OHe⁹⁺ at a bond length of 0.6, 5gσ state: a lower bound for an excited state, by cutting at its nodes

An electron moves around two fixed nuclei on the z axis: A, of charge 8, at z = −0.3, and B, of charge 2, at z = 0.3. Its distances are a from A and b from B. In atomic units, without the constant Coulomb energy between A and B,
  H = −∇²/2 + V, with V = −8/a − 2/b.
Use the prolate spheroidal coordinates λ = 5(a + b)/3 and μ = 5(a − b)/3, and let p = λ² − μ², so that λ ≥ 1, −1 ≤ μ ≤ 1 and V = 20μ/p − 100λ/(3p). The eigenfunctions with angular momentum 0 about the axis can be taken to be a function of λ times a function of μ. E is the energy of the one with no nodes in λ and four nodes in μ, named here by its united-atom limit. Numerically, E ≈ −2.01363 (computed). The task is to prove E ≥ −2.016 without a basis set.

On functions of λ and μ, 0.18p(H + 2.016) acts as the sum of
  L = −(λ² − 1)∂²/∂λ² − 2λ∂/∂λ + 0.36288λ² − 6λ and
  M = −(1 − μ²)∂²/∂μ² + 2μ∂/∂μ + 3.6μ − 0.36288μ².
Let F be L's eigenvalue with no nodes, and G be M's with four nodes. If −2.016 is replaced by a higher energy, F + G falls, because p > 0, and it vanishes at E. So the claim is that F + G ≥ 0. Numerically F ≈ −19.8743 and G ≈ 19.9002, so the two lower bounds can afford to lose 0.0259 between them.

To bound an eigenvalue with n nodes, cut the range at any n points. Vanishing there is n conditions, so by the min–max principle the eigenvalue is at least the lowest of the pieces' own lowest eigenvalues, for functions that vanish at the cuts. Nothing is lost if the cuts are at the true nodes. By Barta's inequality, a piece's lowest eigenvalue is at least the infimum of w = Lφ/φ, or Mφ/φ, for any smooth φ that is positive inside it. Take φ to be exp(−S) times a factor that vanishes at the cuts, with separate coefficients in S on each piece. Each round works on one variable, and first tries moving its cuts, if any are free to move. If there are none, or that wins back too little of the loss, it adds a term instead. The terms to try are drawn at random from a short list, with some constants sized from the computed mean of λ. They are judged by the total over the pieces, since moving the cuts can share out a gain. Optimized values are only computed. The losses come from the printed numbers, as does the final percentage, which is rounded up.

λ needs no cut.
On λ ≥ 1, with φ = exp(−αλ),
  w = −α²(λ² − 1) + (2α − 6)λ + 0.36288λ².
The best choice is α ≈ 0.123, for which inf w ≈ −23.8.

First cut μ at the nodes of the united atom's spherical harmonic, μ = −0.86, −0.34, 0.34 and 0.86.
On −1 ≤ μ ≤ −0.86, with φ = (−0.86 − μ) exp(−αμ),
  w = −α²(1 − μ²) + (3.6 − 2α)μ − 0.36288μ² − 2α(1 − μ²)/(−0.86 − μ) − 2μ/(−0.86 − μ).
The best choice is α ≈ 2.85, for which inf w ≈ 15.8.
On −0.86 ≤ μ ≤ −0.34, with φ = (0.86 + μ)(−0.34 − μ) exp(−αμ),
  w = −α²(1 − μ²) + (3.6 − 2α)μ − 0.36288μ² − (−2 + 2.4μ + 6μ²)/((0.86 + μ)(−0.34 − μ)) + 2α(1 − μ²)(−1.2 − 2μ)/((0.86 + μ)(−0.34 − μ)).
The best choice is α ≈ 1.72, for which inf w ≈ 16.8.
On −0.34 ≤ μ ≤ 0.34, with φ = (0.34 + μ)(0.34 − μ) exp(−αμ),
  w = −α²(1 − μ²) + (3.6 − 2α)μ − 0.36288μ² − (6μ² − 2)/((0.34 + μ)(0.34 − μ)) − 4αμ(1 − μ²)/((0.34 + μ)(0.34 − μ)).
The best choice is α ≈ 0.076, for which inf w ≈ 17.3.
On 0.34 ≤ μ ≤ 0.86, with φ = (0.86 − μ)(μ − 0.34) exp(−αμ),
  w = −α²(1 − μ²) + (3.6 − 2α)μ − 0.36288μ² − (−2 − 2.4μ + 6μ²)/((0.86 − μ)(μ − 0.34)) + 2α(1 − μ²)(1.2 − 2μ)/((0.86 − μ)(μ − 0.34)).
The best choice is α ≈ −1.56, for which inf w ≈ 21.3.
On 0.86 ≤ μ ≤ 1, with φ = (μ − 0.86) exp(−αμ),
  w = −α²(1 − μ²) + (3.6 − 2α)μ − 0.36288μ² + 2α(1 − μ²)/(μ − 0.86) + 2μ/(μ − 0.86).
The best choice is α ≈ −2.74, for which inf w ≈ 22.7.

Round 1. The bounds lose 3.9 on F and 4.1 on G, so work on G. The lowest piece is −1 ≤ μ ≤ −0.86. A piece's level rises as it shrinks, so adjust the cuts numerically, towards equal bounds. Rounded, the new cuts are at μ = −0.878, −0.404, 0.242 and 0.827, and inf w on the pieces is 18.77, 18.72, 18.74, 18.74 and 18.77.

Round 2. The bounds lose 3.9 on F and 1.2 on G, so work on F. The best S is about 0.12λ, for which w is −6.4, −11.0, −18.3, −23.3 and 22.6 at λ = 1.2, 2.2, 4.3, 9.5 and 19.8. Try another term in S:
  term | inf w
  ln(1 + λ) | −20.3463
  ln(λ) | −19.8941
  λ² | not tried, as it would send w to −∞ for large λ
  λ³ | not tried, as it would send w to −∞ for large λ
  ln(10 + λ) | −22.0729
Keep ln(λ), so that S = αλ + β ln(λ).

Round 3. The bounds lose 0.020 on F and 1.2 on G, so work on G. An attempt to move the cuts gains little. The piece whose bound is furthest below its own computed level is −0.404 ≤ μ ≤ 0.242, where the best S is about 0.2μ, for which w is 70.7, 22.0, 18.7, 22.0 and 49.5 at μ = −0.37, −0.23, −0.08, 0.06 and 0.19. Try another term in S:
  term | inf w on each piece
  μ⁶ | 18.99, 19.06, 18.77, 19.03, 18.97
  1/(2 + μ) | 19.00, 19.27, 21.49, 19.80, 19.00
  ln(1 + μ²) | 18.90, 19.42, 21.46, 19.67, 18.89
Keep 1/(2 + μ), which has the highest total, so that S = αμ + β/(2 + μ).

Round 4. The bounds lose 0.020 on F and 0.90 on G, so work on G. The lowest piece is −1 ≤ μ ≤ −0.878. A piece's level rises as it shrinks, so adjust the cuts numerically, towards equal bounds. Rounded, the new cuts are at μ = −0.8817, −0.418, 0.254 and 0.8342, and inf w on the pieces is 19.737, 19.737, 19.734, 19.732 and 19.735.

Round 5. The bounds lose 0.020 on F and 0.17 on G, so work on G. An attempt to move the cuts gains little. The piece whose bound is furthest below its own computed level is −0.8817 ≤ μ ≤ −0.418, where the best S is about 2.764μ + 1.2/(2 + μ), for which w is 20.28, 20.06, 19.74, 20.44 and 29.26 at μ = −0.86, −0.76, −0.65, −0.55 and −0.46. Try another term in S:
  term | inf w on each piece
  ln(2 − μ) | 19.769, 20.092, 19.904, 19.813, 19.745
  ln(1 + μ²) | 19.770, 20.114, 19.849, 19.817, 19.745
  ln(2 + μ) | 19.768, 20.065, 19.863, 19.822, 19.745
Keep ln(2 − μ), which has the highest total, so that S = αμ + β/(2 + μ) + γ ln(2 − μ).

Round 6. The bounds lose 0.020 on F and 0.16 on G, so work on G. The lowest piece is 0.8342 ≤ μ ≤ 1. A piece's level rises as it shrinks, so adjust the cuts numerically, towards equal bounds. Rounded, the new cuts are at μ = −0.88217, −0.41597, 0.2569 and 0.83534, and inf w on the pieces is 19.866, 19.866, 19.867, 19.866 and 19.866.

Round 7. The bounds lose 0.020 on F and 0.034 on G, so work on G. An attempt to move the cuts gains little. The piece whose bound is furthest below its own computed level is −0.41597 ≤ μ ≤ 0.2569, where the best S is about −0.64747μ + 5.53/(2 + μ) − 4.9 ln(2 − μ), for which w is 24.130, 19.867, 19.937, 19.870 and 21.798 at μ = −0.38, −0.23, −0.08, 0.07 and 0.2. Try another term in S:
  term | inf w on each piece
  ln(1 + μ²) | 19.868, 19.883, 19.966, 19.875, 19.867
  μ⁶ | 19.867, 19.884, 19.918, 19.879, 19.867
  1/(2 − μ) | 19.868, 19.884, 19.967, 19.879, 19.867
Keep 1/(2 − μ), which has the highest total, so that S = αμ + β/(2 + μ) + γ ln(2 − μ) + δ/(2 − μ).

Round 8. The bounds lose 0.020 on F and 0.033 on G, so work on G. The lowest piece is 0.83534 ≤ μ ≤ 1. A piece's level rises as it shrinks, so adjust the cuts numerically, towards equal bounds. Rounded, the new cuts are at μ = −0.8823, −0.41637, 0.25764 and 0.8356, and inf w on the pieces is 19.8945, 19.8945, 19.8948, 19.8946 and 19.8951.

Round 9. The bounds lose 0.020 on F and 0.0057 on G, so work on F. The best S is about 0.60173λ − 3.953 ln(λ), for which w is −15.121, −19.050, −19.846, −19.889 and −19.891 at λ = 1.2, 2.2, 4.3, 9.5 and 19.8. Try another term in S:
  term | inf w
  1/λ | −19.8830
  λ³ | not tried, as it would send w to −∞ for large λ
  1/(1 + λ) | −19.8854
  λ² | not tried, as it would send w to −∞ for large λ
Keep 1/λ, so that S = αλ + β ln(λ) + γ/λ.

The bounds are now about −19.8830 and 19.8945, whose sum is safely positive. So it is enough to prove F ≥ −19.89 and G ≥ 19.89. On each piece, try subsets of the terms, and keep the fewest that leave room for rounding. Round their coefficients one at a time, optimizing the rest again. With these rounded coefficients, each piece's inequality is one for a polynomial on an interval, and is proved by Bernstein subdivision:
  λ ≥ 1: φ = exp(−S) with S = 0.598λ − 3.89 ln(λ) + 0.3/λ gives w ≥ −19.89
  −1 ≤ μ ≤ −0.8823: φ = (−0.8823 − μ) exp(−S) with S = 36.32μ + 232 ln(2 − μ) + 400/(2 − μ) gives w ≥ 19.89
  −0.8823 ≤ μ ≤ −0.41637: φ = (0.8823 + μ)(−0.41637 − μ) exp(−S) with S = 8.57μ + 0.3/(2 + μ) + 43 ln(2 − μ) + 70/(2 − μ) gives w ≥ 19.89
  −0.41637 ≤ μ ≤ 0.25764: φ = (0.41637 + μ)(0.25764 − μ) exp(−S) with S = 13.634μ + 11.44/(2 + μ) + 40.7 ln(2 − μ) + 40/(2 − μ) gives w ≥ 19.89
  0.25764 ≤ μ ≤ 0.8356: φ = (0.8356 − μ)(μ − 0.25764) exp(−S) with S = 3.6524μ + 19.2/(2 + μ) + 4.4 ln(2 − μ) + 2/(2 − μ) gives w ≥ 19.89
  0.8356 ≤ μ ≤ 1: φ = (μ − 0.8356) exp(−S) with S = 6.44μ + 60.2/(2 + μ) + 2 ln(2 − μ) gives w ≥ 19.89
Hence F + G ≥ 0, and E ≥ −2.016, which is within 0.12% of the computed E.